Bounds on the charge gap of a C₁₂H₁₂ hydrocarbon with one pentagon in the Hubbard model

The molecule is C₁₂H₁₂, with the SMILES C=CC=C1C=CC(=CC=C)C1=C. Its 12 carbons, numbered in that order, have one π orbital each, and the 12 bonds are 1–2–…–10, 11–12, 4–11 and 7–11. The Hamiltonian is H = −t Σ hᵢⱼ + U Σ nᵢ↑nᵢ↓, where hᵢⱼ = Σσ (c†ᵢσ cⱼσ + h.c.) hops along a bond. Here t = 1 and U = 3, so energies are in units of t.

E(N) is the lowest energy of this finite lattice model with N π electrons and any spin. We bound Δ = E(13) + E(11) − 2E(12), the model's ionization energy less its electron affinity.

Bounds are rounded outwards (lower ones down, upper ones up). Differences and percentages come from the printed numbers.

The Hückel levels are −2.3409, −1.6825, −1.3643, −1, −0.8308, −0.2369, 0.2846, 0.4620, 1.3097, 1.3312, 1.9190 and 2.1488, so 12 free electrons close a shell below a gap of 0.5215. Atom by atom, the frontier orbitals are (0.41, 0.10, −0.38, −0.19, 0.25, 0.25, −0.19, −0.38, 0.10, 0.41, 0.09, 0.40) at −0.2369 and (0.42, −0.12, −0.39, 0.23, 0.32, −0.32, −0.23, 0.39, 0.12, −0.42, 0, 0) at 0.2846.

energy | N = 11 | N = 12 | N = 13 | second difference
free electrons | −14.6739 | −14.9108 | −14.6262 | 0.5215
least interaction energy | 0 | 0 | 3 | 3
best determinant found (upper bounds) | −7.695 | −6.744 | −4.917 | 0.876
Lanczos vector (upper bounds) | −9.093 | −8.133 | −6.108 | 1.065

The Lanczos vectors have spins 1/2, 0 and 1/2. To prove Δ > 0, lower bounds on E(11) and E(13) must add up to more than 2×(−8.133) = −16.266. For each N we minimize ⟨H⟩ over moments for which ⟨A†B⟩ is a positive semidefinite matrix and ⟨A†(Σnᵢ − N)⟩ = 0, averaging over the symmetry (1↔10, 2↔9, 3↔8, 4↔7, 5↔6), and verify the dual solution in interval arithmetic. For N = 11 and 13 every multiplet has a member with total Sᶻ = ½, so that is fixed too. Rung 0 draws A and B from 1, cᵢσ, nᵢ, nᵢ↑nᵢ↓, cᵢ↑cᵢ↓ and the spins Sᵢ, and each later rung adds a family, all together with adjoints, spin-rotated images and i ↔ j.

rung | added | most moments | seconds | E(11) ≥ | E(12) ≥ | E(13) ≥ | Δ ≥ | Δ ≤
0 | – | 474 | 1.1 | −14.674 | −14.900 | −11.624 | −10.032 | 14.599
1 | nᵢ↓cᵢ↑ on the 12 atoms | 680 | 1.6 | −10.063 | −9.064 | −7.135 | −0.932 | 2.927
2 | Sᶻᵢcⱼ↑ + S⁻ᵢcⱼ↓ on the 12 bonds | 1442 | 8.7 | −9.569 | −8.555 | −6.629 | 0.068 | 1.909
3 | Sᶻᵢcₖ↑ + S⁻ᵢcₖ↓ on the 15 pairs i, k two bonds apart | 3109 | 52 | −9.420 | −8.357 | −6.459 | 0.387 | 1.513
4 | c†ᵢσ cⱼσ′ and cᵢσ cⱼσ′ on the 12 bonds | 4101 | 94 | −9.413 | −8.352 | −6.449 | 0.404 | 1.503

Rung 2 is the first to prove Δ > 0. By the last, 12 electrons are favoured over both 11 and 13 for every chemical potential between −8.133 + 9.413 = 1.280 and −6.449 + 8.133 = 1.684. The last brackets on the three energies are 0.320, 0.219 and 0.341 wide, which makes that on Δ 1.099 wide, or 103% of the trial states' |Δ|.

Rung 2 gives these bounds when it is told less about the sector.

rung 2 with | E(11) ≥ | E(12) ≥ | E(13) ≥ | Δ ≥ | Δ ≤
no condition on Sᶻ | −9.633 | −8.555 | −6.659 | −0.026 | 1.909
only ⟨Σnᵢ⟩ = N | −9.633 | −8.555 | −6.659 | −0.026 | 1.909

These are some of the last rung's uncertified moments, with the symmetry-averaged trial states' in brackets.

moment | N = 11 | N = 12 | N = 13
⟨n₁⟩ | 0.929 (0.937) | 0.998 (0.998) | 1.059 (1.048)
⟨n₂⟩ | 0.938 (0.950) | 0.999 (0.999) | 1.056 (1.046)
⟨n₃⟩ | 0.888 (0.884) | 0.995 (0.992) | 1.087 (1.079)
⟨n₄⟩ | 0.909 (0.909) | 1.006 (1.004) | 1.115 (1.131)
⟨n₅⟩ | 0.921 (0.913) | 1.010 (1.010) | 1.111 (1.149)
⟨n₁₁⟩ | 0.928 (0.927) | 0.998 (1.002) | 1.079 (1.056)
⟨n₁₂⟩ | 0.903 (0.886) | 0.987 (0.991) | 1.065 (1.036)
Σ⟨nᵢ↑nᵢ↓⟩ | 1.131 (1.263) | 1.486 (1.550) | 2.120 (2.242)

For other values of U rung 2 gives:

U | E(11) | E(12) | E(13) | Δ ≥ | trial Δ | Δ ≤
1 | [−12.486, −12.386] | [−12.261, −12.159] | [−11.486, −11.354] | 0.346 | 0.578 | 0.782
2 | [−10.825, −10.538] | [−10.181, −9.906] | [−8.866, −8.530] | 0.121 | 0.744 | 1.294
4 | [−8.617, −7.987] | [−7.290, −6.779] | [−4.680, −4.019] | 0.261 | 1.552 | 2.574
8 | [−6.455, −5.572] | [−4.377, −3.874] | [1.504, 2.383] | 2.797 | 4.559 | 5.565
16 | [−4.907, −4.002] | [−2.321, −2.017] | [11.080, 11.964] | 10.207 | 11.996 | 12.604